Ground-state phase diagram of the Ising model on the ABC-stacked triangular lattice

The infinite ABC-stacked triangular lattice consists of the integer points (x, y, z) with x − y ≡ z mod 3, with metric R² = x² + xy + y² + 4z². Each site has a spin σ = ±1, and H = Σ J σᵢσⱼ − Σ h σᵢ, counting each pair once, with couplings labelled by symmetry class.

class | R² | example | pairs per site
1 | 3 | (0,0,0) to (1,1,0) | 3
2 | 5 | (0,0,0) to (1,0,1) | 3

Bound the ground-state energy per site, E₀, for all real J₁, J₂ and h.

With spatial averages M = ⟨σ⟩ and C = ⟨σᵢσⱼ⟩, the energy per site is E = −hM + 3J₁C₁ + 3J₂C₂. An inequality that holds in every state of a small cluster can be averaged over all the cluster's symmetry images. That makes it a linear constraint on these moments in any configuration, periodic or not. Below, a, b, c, … are the values on a cluster's sites, in order, and brackets give the classes of their pairs. A star marks the image under reversal of all spins.

On the pair a (0,0,0), b (1,0,1) [in class 2], L₁ = ⟨(1−a)(1−b)⟩ = 1 − 2M + C₂ ≥ 0.
On (0,0,0), (1,1,0) [in class 1], L₂ = ⟨(1−a)(1−b)⟩ = 1 − 2M + C₁ ≥ 0.
On the triangle a (0,0,0), b (1,1,0), c (1,0,1) [ab in class 1; ac, bc in 2], ⟨(a+b−c)²⟩ = 3 + 2C₁ − 4C₂ ≥ 1, as the sum is odd, so L₃ = 1 + C₁ − 2C₂ ≥ 0.
On (2,−1,0), (0,0,0), (1,1,0) [all pairs in class 1], (a+b+c)² ≥ 1 gives L₄ = 1 + 3C₁ ≥ 0.
On the tetrahedron a (2,−1,0), b (0,0,0), c (1,1,0), d (1,0,1) [ab, ac, bc in 1; ad, bd, cd in 2], ⟨(a+b+c−d−1)²⟩ = 5 − 4M + 6C₁ − 6C₂ ≥ 1, so L₅ = 2 − 2M + 3C₁ − 3C₂ ≥ 0.
On the sites of L₅, ⟨(a+b+c+d−1)²⟩ = 5 − 8M + 6C₁ + 6C₂ ≥ 1, so L₆ = 2 − 4M + 3C₁ + 3C₂ ≥ 0.
On a (0,1,−1), b (0,0,0), c (1,1,0), d (−1,2,0), e (1,0,1), f (−1,1,1), g (0,2,1), k (0,1,2), add these lines, whose means follow the arrows:
  −(a + b + c + d + e + f + g + k) → −8M
  bc + bd + cd + ef + eg + fg → 6C₁
  ab + ac + ad + be + bf + ce + cg + df + dg + ek + fk + gk → 12C₂
Over 2⁸ states the least sum is −6, so L₇ = 3 − 4M + 3C₁ + 6C₂ ≥ 0.

These and their starred images, with the obvious 1 − C₁ ≥ 0, enclose a polytope with 11 vertices, listed here up to reversal. As E is linear, its least value at a vertex bounds E₀ from below.

vertex | k with Lₖ = 0 | M | C₁ | C₂ | E
I | 1, 2, 3, 5 | 1 | 1 | 1 | 3J₁ + 3J₂ − h
II | 1, 1*, 7, 7* | 0 | 1 | −1 | 3J₁ − 3J₂
III | 3, 4, 5, 5* | 0 | −1/3 | 1/3 | J₂ − J₁
IV | 4, 6, 6*, 7, 7* | 0 | −1/3 | −1/3 | −J₁ − J₂
V | 1, 6, 7 | 1/3 | 1/9 | −1/3 | (J₁ − 3J₂ − h)/3
VI | 2, 4, 5, 6 | 1/3 | −1/3 | 1/9 | (J₂ − 3J₁ − h)/3
VII | 1, 2, 6 | 1/2 | 0 | 0 | −h/2

Periodic structures realize these:
I: σ = +1 everywhere.
II: σ = −1 only where z ≡ 0 mod 2 (2-site cell).
III: σ = −1 only where x + z ≡ 0 mod 2 (2-site cell).
IV: σ = −1 only where y ≡ 0 mod 2 (2-site cell).
V: σ = −1 only where 4x + 2y − z ≡ 0 mod 9 (3-site cell).
VI: σ = −1 only where y ≡ 0 mod 3 (3-site cell).
VII: σ = −1 only at (0,0,0), with periods (2,0,−1), (2,−2,1), (0,2,1) (4-site cell).

As all 11 are realized, the bound is always exact. A realized vertex is a ground state wherever no adjacent vertex (in brackets) is lower:
I: h ≥ 0 (I*), h ≥ 6J₂ (II), h ≥ 4J₁ + 2J₂ (III), h ≥ 6J₁ + 4J₂ (VI), h ≥ 6J₁ + 6J₂ (VII).
II: 6J₂ ≥ h (I), 6J₂ + h ≥ 0 (I*), J₂ ≥ 2J₁ (IV), 6J₂ ≥ 8J₁ + h (V), 6J₂ + h ≥ 8J₁ (V*).
III: 4J₁ + 2J₂ ≥ h (I), 4J₁ + 2J₂ + h ≥ 0 (I*), 2J₂ + h ≤ 0 (VI), h ≥ 2J₂ (VI*).
IV: 2J₁ ≥ J₂ (II), 4J₁ ≥ h (V), 4J₁ + h ≥ 0 (V*), 4J₂ ≥ h (VI), 4J₂ + h ≥ 0 (VI*).
V: 8J₁ + h ≥ 6J₂ (II), h ≥ 4J₁ (IV), 6J₂ ≥ 2J₁ + h (VII).
VI: 6J₁ + 4J₂ ≥ h (I), 2J₂ + h ≥ 0 (III), h ≥ 4J₂ (IV), 6J₁ ≥ 2J₂ + h (VII).
VII: 6J₁ + 6J₂ ≥ h (I), 2J₁ + h ≥ 6J₂ (V), 2J₂ + h ≥ 6J₁ (VI).

The last table starts from the box in which each moment has its own range, and admits the Lₖ by cluster size. It counts the region's vertices and those that a structure realizes. The searches whose results were kept took 0.1 s, with candidate clusters and inequalities already listed.

inequalities | vertices | realized | relative volume
none | 8 | 2 | 5.06
up to 2 sites | 5 | 3 | 1.69
up to 3 sites | 8 | 3 | 1.13
up to 4 sites | 10 | 9 | 1.03
up to 8 sites | 11 | 11 | 1.00